Weighted clusters for the spin-1/2 Heisenberg model on the columnar dimer square lattice, J = (1, 0.8, 0.5)

Spins 1/2 sit on the infinite columnar dimer square lattice. Its 2D cell has two sites (A1, A2), and A2(−1,0) is A2 shifted by (−1,0) cells. Each cell's four bonds form three symmetry classes:
class 1, J₁ = 1: A1–A2 (making dimers)
class 2, J₂ = 0.8: A1–A2(−1,0) (making dimers)
class 3, J₃ = 0.5: A1–A1(0,1), A2–A2(0,1) (making chains)
H = Σ J Sᵢ·Sⱼ counts each bond once, with ħ = 1. Bound the ground-state energy per site, e.

Bounds are rounded outwards (lower ones down, upper ones up). Unless stated otherwise, gaps and percentages come from the printed numbers.

Let c₁, c₂, c₃ be the means of ⟨S·S⟩ over each class. Then e = 0.5 c₁ + 0.4 c₂ + 0.5 c₃. Adding angular momenta shows c₁ + c₂ ≥ −1 on a two-arm star (A1, A2, A2(−1,0)), c₁ + 2c₃ ≥ −5/4 on a three-arm star (A1, A2, A1(0,1), A1(0,−1)) and c₁ + c₂ + c₃ ≥ −5/4 on a three-arm star (A1, A2, A1(0,1), A2(−1,0)). Multiplying by 0.1, 0.1 and 0.3 and summing gives e ≥ −0.6000.

Any state bounds e from above. These repeat a unit along the given cell vectors, perhaps with commuting or disjoint gates on top, so that interval arithmetic can evaluate them on the infinite lattice.
optimized unit | repeated by | e ≤
four unentangled spins | (1,0) (0,2) | −0.35 + 10⁻⁶
four spins with 8 commuting gates exp(−iθSᶻSᶻ), one a bond, in local axes | (1,0) (0,2) | −0.4625
one 16-site cluster | (2,0) (0,4) | −0.4578
one 16-site cluster joined by four 4-site gates | (2,0) (0,4) | −0.4794

For Anderson's cluster bound, spread one cell's total couplings, 1 for c₁, 0.8 for c₂ and 1 for c₃, over the matching terms in a cluster, to make an operator W. Averaged over its symmetry copies, ⟨W⟩ = 2e in the ground state, so e ≥ λ/2 for its lowest eigenvalue λ. The weights can be tuned, and other terms added with weights that cancel over equivalent places, since neither changes that average. These are six of 50 clusters tried with tuned weights, each the best trade-off of bound and simplicity in its size range, except IV, picked as a weaker contrast:
I, A1 with its four neighbours and two further sites: A1, A2(−1,0), A2, A1(−1,0), A1(1,0), A1(0,1), A1(0,−1)
II, A1 with its four neighbours and four further sites: A1, A2(−1,0), A2, A1(−1,0), A1(1,0), A1(0,1), A1(0,−1), A2(0,1), A2(0,−1)
III, A1 with its four neighbours and six further sites: A1, A2(−1,0), A2, A1(−1,0), A1(1,0), A1(0,1), A1(0,−1), A2(−1,1), A2(−1,−1), A2(0,1), A2(0,−1)
IV, a class-1 bond with its six neighbours and four further sites: A1, A2, A1(1,0), A2(−1,0), A1(0,1), A1(0,−1), A2(0,1), A2(0,−1), A1(1,1), A1(1,−1), A2(−1,1), A2(−1,−1)
V, A1 with its four neighbours and eight further sites: A1, A2(−1,0), A2, A1(−1,0), A1(1,0), A1(0,1), A1(0,−1), A2(−1,1), A2(−1,−1), A2(0,1), A2(0,−1), A1(0,2), A1(0,−2)
VI, a class-2 bond with its six neighbours and eight further sites: A1, A2(−1,0), A2, A1(−1,0), A1(0,1), A1(0,−1), A2(−1,1), A2(−1,−1), A2(0,1), A2(0,−1), A1(−1,1), A1(−1,−1), A1(0,2), A1(0,−2), A2(−1,2), A2(−1,−2)

The table has certified lower bounds on e, with the number of free weights in brackets. The gap is from a row's best bound to the best trial state's energy, relative to that energy's magnitude, 0.4794.
cluster | sites | bonds by class | equal weights | tuned weights | added pair terms | added four-site terms | gap | seconds
I | 7 | 2+2+2 | −0.6326 | −0.5403 (2) | −0.5393 (5) | none free | 12% | <0.1
II | 9 | 4+2+4 | −0.5829 | −0.5313 (4) | −0.5282 (11) | −0.5282 (59) | 10% | 0.3
III | 11 | 4+4+6 | −0.5353 | −0.5172 (6) | −0.5104 (18) | −0.5097 (144) | 6.3% | 41
IV | 12 | 3+6+8 | −0.5742 | −0.5271 (3) | −0.5201 (8) | −0.5198 (64) | 8.4% | 2
V | 13 | 4+4+8 | −0.5265 | −0.5134 (7) | −0.5035 (26) | not run | 5.0% | 2
VI | 16 | 6+5+12 | −0.5765 | −0.5168 (5) | −0.5127 (17) | not run | 6.9% | 20
On V, tuned weights close 28% of the gap from −0.5265 and added pair terms 21%. The 11 sites of III beat the 12 of IV by 0.0101.

Number the sites of V from 1 to 13. Each row's terms share its weight evenly.
for | terms | equal weight | mean in a ground state of that W | tuned weight
c₁ | 1–3 | 0.25 | −0.416 | 0.56
c₁ | 2–4 | 0.25 | −0.556 | 0.19
c₁ | 6–10, 7–11 | 0.5 | −0.491 | 0.25
c₂ | 1–2 | 0.2 | −0.291 | 0.43
c₂ | 3–5 | 0.2 | −0.456 | 0.19
c₂ | 6–8, 7–9 | 0.4 | −0.393 | 0.18
c₃ | 1–6, 1–7 | 0.25 | −0.233 | 0.49
c₃ | 2–8, 2–9 | 0.25 | −0.256 | 0.17
c₃ | 3–10, 3–11 | 0.25 | −0.253 | 0.23
c₃ | 6–12, 7–13 | 0.25 | −0.288 | 0.11
Equal weights let c₁ be −0.556 on 2–4 but −0.416 on the equivalent 1–3. Tuning gives these two terms the weights 0.19 and 0.56, and both means become −0.474 in a mixture of the tuned W's lowest states. For total Sᶻ = 1/2, 3/2, 5/2, 7/2, 9/2, W's lowest levels are −1.0267, −1.0267, −1.0267, −0.8389, −0.6074, and no other sector goes below the least of them. With these rounded weights, interval Cholesky factorization proves W ≥ −1.0267, so e ≥ −0.5134.

That optimum still tells apart operators that the lattice makes equivalent. Added terms equalize the sets (a), (b) and (c) in turn, each the best of up to four tried, using nine of the 19 further free weights.
set | added terms | mean just before its turn | weight
(a) | S·S on 1–8, 1–9 | 0.183 | −0.245
(a) | S·S on 2–6, 2–7 | 0.187 | 0.025
(a) | S·S on 5–10, 5–11 | 0.222 | 0.163
(a) | S·S on 8–12, 9–13 | 0.238 | 0.057
(b) | S·S on 1–12, 1–13 | 0.136 | −0.159
(b) | S·S on 6–7 | 0.173 | 0.046
(b) | S·S on 8–9 | 0.229 | 0.042
(b) | S·S on 10–11 | 0.200 | 0.071
(c) | S·S on 1–10, 1–11 | 0.196 | −0.175
(c) | S·S on 3–6, 3–7 | 0.199 | 0.026
(c) | S·S on 4–8, 4–9 | 0.214 | 0.144
(c) | S·S on 10–12, 11–13 | 0.200 | 0.005
The ten earlier weights are now 0.722, 0.202, 0.076, 0.51, 0.238, 0.052, 0.455, 0.206, 0.291, 0.048. With this rounding, W ≥ −1.0101, so e ≥ −0.5051, a gain of 0.0083. With unrounded weights, the three steps bring 48%, 40% and 12% of the gain. The table's −0.5035 comes from a separate certificate, with all 26 free weights tuned to seven decimals.

The best lower bound is the table's entry for V with added pair terms, whose certificate isn't printed. So −0.5035 ≤ e ≤ −0.4794, which is 0.1294 to 0.1535 below the unentangled state's −0.35. Quantum Monte Carlo on 960 sites at temperature 1/40 gives an uncertified −0.4850 ± 0.0001, 77% of the way from the lower bound to the upper.
uncertified mean | optimum of cluster V | best trial state | difference × coefficient in e
c₁ | −0.4664 | −0.4510 | 0.0077
c₂ | −0.3433 | −0.3180 | 0.0101
c₃ | −0.2660 | −0.2535 | 0.0063
The last column adds up to 0.0241, which is cluster V's gap.

Retuning cluster V, without added terms, at other values of J₂ gives these bounds, beside its uncertified means:
J₂ | e ≥ | c₁ | c₂ | c₃
0.2 | −0.4403 | −0.60 | −0.12 | −0.25
0.4 | −0.4567 | −0.57 | −0.20 | −0.26
0.6 | −0.4811 | −0.52 | −0.28 | −0.27
1 | −0.5526 | −0.43 | −0.43 | −0.25
1.2 | −0.5982 | −0.38 | −0.48 | −0.24
1.6 | −0.7051 | −0.29 | −0.58 | −0.20
Used as a trial state at another J₂, the original ground state has energy e + (0.5 c₂)(J₂ − 0.8), which can't be below that row's bound. Since e ≤ −0.4794, J₂ = 1.6 gives c₂ ≥ (−0.7051 + 0.4794)/0.4 ≥ −0.565 and J₂ = 0.2 gives c₂ ≤ (−0.4403 + 0.4794)/(−0.3) ≤ −0.130.